Counting the levels of a Cornell potential with a Gaussian contact term for bottom–charm mesons

In the continuum in three dimensions, H = −0.4∇² + V(r), in GeV and GeV⁻¹, for a reduced mass of 1.25, with V(r) = −0.5/r + 0.18r − 0.6e^(−r²). For E = 1.8, 1.5 and 1, limit the number N(ℓ) of levels below E with angular momentum ℓ, and the total Σ(2ℓ + 1)N(ℓ).

Limits and their constants are rounded outwards to the digits shown (lower ones down, upper ones up), before being turned into whole counts. The tables' limits and the percentages come from the printed numbers.

In t = ln r, N(ℓ) counts the levels of −d²/dt² − q below −λ², where λ = ℓ + ½ and q = r²(E − V)/0.4. At E = 1.8, q = 0.05r(25 + 90r − 9r² + 30r e^(−r²)), which peaks at r ≈ 6.8 and vanishes at 10.3. As q ≤ 75.09 ≤ 9.5², only ℓ ≤ 8 can count (Hardy). Each nodal interval needs its own share of ∫q₊^p dt, where q₊ = max(q, 0) (Bargmann for p = 1, otherwise Glaser–Martin–Grosse–Thirring):
∫q₊ dt ≈ 88.421, times 1/2, gives N ≤ 44.22/λ
∫q₊² dt ≈ 4399.9, times 3/16, gives N ≤ 825.0/λ³
∫q₊⁴ dt ≈ 1.70342×10⁷, times 945/8192, gives N ≤ 1966000/λ⁷
∫√q₊ dt ≈ 16.530, times 2/π, gives N ≤ 10.53, as V is monotonic (Calogero–Cohn)
Solvable wells in t, with y ∝ r^b, give both limits. Morse's c + A(2y − y²) has ⌈(√A − √(λ² − c))/|b| − ½⌉ levels. A negative count means none. Interval arithmetic proves:
(a) Aimed at ℓ = 0, y = (r/6.8)² allows q ≥ 75(2y − y²), so N ≥ ⌈3.830 − λ/2⌉.
(b) Aimed at ℓ = 0, y = (r/6.8)^(3/2) allows q ≤ 0.01 + 76(2y − y²), so N ≤ ⌈5.312 − 2√(λ² − 0.01)/3⌉.
The table has the three integral limits that depend on λ, which are to be rounded down, and the lettered ones, which are to be rounded up. Then come the range that all the limits prove, Calogero and Cohn's included, and the true N from a validated node count.
ℓ | p=1 | p=2 | p=4 | (a) | (b) | proved | N
0 | 88.5 | 6600 | 252000000 | 3.58 | 4.99 | 4–5 | 5
1 | 29.5 | 245 | 116000 | 3.08 | 4.32 | 4–5 | 4
2 | 17.7 | 52.8 | 3230 | 2.58 | 3.65 | 3–4 | 4
3 | 12.7 | 19.3 | 306 | 2.08 | 2.98 | 3 | 3
4 | 9.83 | 9.06 | 52.7 | 1.58 | 2.32 | 2–3 | 2
5 | 8.04 | 4.96 | 12.92 | 1.08 | 1.65 | 2 | 2
6 | 6.81 | 3.01 | 4.02 | 0.58 | 0.98 | 1 | 1
7 | 5.90 | 1.96 | 1.48 | 0.08 | 0.32 | 1 | 1
8 | 5.21 | 1.35 | 0.62 | −0.42 | −0.35 | 0 | 0
The total, 126, is bracketed by 4 + 12 + 15 + 21 + 18 + 22 + 13 + 15 = 120 and 5 + 15 + 20 + 21 + 27 + 22 + 13 + 15 = 138. For ℓ ≤ 8, Bargmann alone allows 751, and all the integrals 339. Numerically, as λ rises from ½, N drops at λ ≈ 1.07, 2.69, 4.38, 6.10 and 7.81. These have Σλ ≈ 22.05 and Σλ³ ≈ 808.1, which are 50% and 98% of their Lieb–Thirring limits, 44.22 and 825.0.

At E = 1.5, q = 0.05r(25 + 75r − 9r² + 30r e^(−r²)), which peaks at r ≈ 5.7 and vanishes at 8.65. As q ≤ 45.63 ≤ 7.5², only ℓ ≤ 6 can count. The integrals are about 54.773, 1644.8, 2343400 and 13.244, so N ≤ 27.39/λ, 308.4/λ³, 270400/λ⁷ and 8.44.
(a) Aimed at ℓ = 0, y = (r/5.7)² allows q ≥ 45(2y − y²), so N ≥ ⌈2.854 − λ/2⌉.
(b) Aimed at ℓ = 0, y = (r/5.7)^(3/2) allows q ≤ 0.01 + 46(2y − y²), so N ≤ ⌈4.022 − 2√(λ² − 0.01)/3⌉.
ℓ | p=1 | p=2 | p=4 | (a) | (b) | proved | N
0 | 54.8 | 2470 | 34700000 | 2.60 | 3.70 | 3–4 | 4
1 | 18.3 | 91.4 | 15900 | 2.10 | 3.03 | 3–4 | 3
2 | 10.96 | 19.8 | 444 | 1.60 | 2.36 | 2–3 | 3
3 | 7.83 | 7.20 | 42.1 | 1.10 | 1.69 | 2 | 2
4 | 6.09 | 3.39 | 7.24 | 0.60 | 1.03 | 1–2 | 1
5 | 4.98 | 1.86 | 1.78 | 0.10 | 0.36 | 1 | 1
6 | 4.22 | 1.13 | 0.56 | −0.40 | −0.31 | 0 | 0
The total, 62, is bracketed by 3 + 9 + 10 + 14 + 9 + 11 = 56 and 4 + 12 + 15 + 14 + 18 + 11 = 74.

At E = 1, q = 0.05r(25 + 50r − 9r² + 30r e^(−r²)), which peaks at r ≈ 3.9 and vanishes at 6.02. As q ≤ 16.22 ≤ 4.5², only ℓ ≤ 3 can count. The integrals are about 20.850, 218.86, 38737 and 8.5441, so N ≤ 10.43/λ, 41.04/λ³, 4469/λ⁷ and 5.44.
(a) Aimed at ℓ = 0, y = (r/3.9)² allows q ≥ 16(2y − y²), so N ≥ ⌈1.500 − λ/2⌉.
(b) Aimed at ℓ = 0, y = (r/3.9)^(3/2) allows q ≤ 0.03 + 17(2y − y²), so N ≤ ⌈2.249 − 2√(λ² − 0.03)/3⌉.
ℓ | p=1 | p=2 | p=4 | (a) | (b) | proved | N
0 | 20.9 | 329 | 573000 | 1.25 | 1.94 | 2 | 2
1 | 6.96 | 12.2 | 262 | 0.75 | 1.26 | 1–2 | 2
2 | 4.18 | 2.63 | 7.33 | 0.25 | 0.59 | 1 | 1
3 | 2.98 | 0.96 | 0.70 | −0.25 | −0.08 | 0 | 0
The total, 13, is bracketed by 2 + 3 + 5 = 10 and 2 + 6 + 5 = 13.